How low can the energy of B₅H₉ go?

34 nonrelativistic electrons move in the continuum among 14 fixed point nuclei: five of charge 5 and nine of charge 1. All Coulomb terms are included. E is the infimum of the ground-state energy, in hartrees, over all positions of the nuclei. Bound it by hand.

Final and intermediate bounds are rounded outwards (lower ones down, upper ones up), with the constant K rounded down. Gaps come from the printed bounds.

1. The united atom. Drop every repulsion, and give a nucleus of charge Z the share Z/34 of the kinetic energy. The Hamiltonian becomes an average of bare atoms of charge 34, whose shells fill as 2, 8, 18, 6:
E ≥ −578·(2 + 8/4 + 18/9 + 6/16) = −14739/4 ≥ −3684.8.

2. The nearest nucleus. The potential is linear in each nuclear charge, so at worst each is 0 or 5. By Baxter's inequality the whole potential energy is at least −Σ 11/dᵢ, where dᵢ is electron i's distance from the nearest nucleus. The kinetic energy at density ρ is at least K∫ρ^(5/3) (Lieb–Thirring), with K = 2.23 (Frank, Hundertmark, Jex and Nam), and Kρ^(5/3) − Wρ ≥ −cW₊^(5/2) with c = 0.4(0.6/K)^(3/2). Here c ≤ 0.0559. For W = 11/d − 11/0.33, ∫W₊^(5/2) ≤ 14·(5π²/4)·11^(5/2)·√0.33 ≤ 39820, so
E ≥ −0.0559·39820 − 34·11/0.33 ≥ −3359.3.

3. Teller's theorem. By Lieb and Oxford, Σ 1/rᵢⱼ averages at least the Hartree energy D less 1.68∫ρ^(4/3). Since 1.68ρ^(4/3) ≤ 0.4ρ^(5/3) + 0.84²ρ/0.4, that costs 0.84²·34/0.4 ≤ 59.98 and leaves K = 1.83, with c ≤ 0.0751. What remains is a Thomas–Fermi functional, in which atoms never bind, so each nucleus can be treated alone. The tangent to D at a cloud that screens Z/r to W = Z/(r(1 + ar)²) costs 0.4Z²a, and ∫W^(5/2) = (35π²/32)Z^(5/2)/√a.
B, with a = 1.7: 0.4·5²·1.7 + 0.0751·(35π²/32)·5^(5/2)/√1.7 ≤ 51.76
H, with a = 1: 0.4·1² + 0.0751·(35π²/32)·1^(5/2)/√1 ≤ 1.211
So E ≥ −5·51.76 − 9·1.211 − 59.98 ≥ −329.7.

4. Separate atoms as the trial state. For this bound, take the filling 1s² 2p³, which needn't be the atom's own. Average over determinants and drop exchange. By Newton's theorem each pair repels by at most ⟨1/r⟩ of its later member, so each subshell sees a point charge Z* and can be hydrogenic. Within a nodeless one there is a further factor 1 − C(4n, 2n)/16ⁿ, at most 5/8 for 1s and 0.73 for 2p.
B 1s²: Z* = 5 − 5/16 = 4.6875, energy −2·4.6875²/2 ≤ −21.97
B 2p³: Z* = 5 − 2 − 0.73 = 2.27, energy −3·2.27²/8 ≤ −1.93
A hydrogen atom has −1/2.
Adding the atoms, E ≤ −5·23.9 − 9·1/2 = −124.

Result: −329.7 ≤ E ≤ −124. Relative to the trial state's total binding, 124, the gaps are 2872% (united atom), 2609% (Baxter and Lieb–Thirring) and 166% (Teller).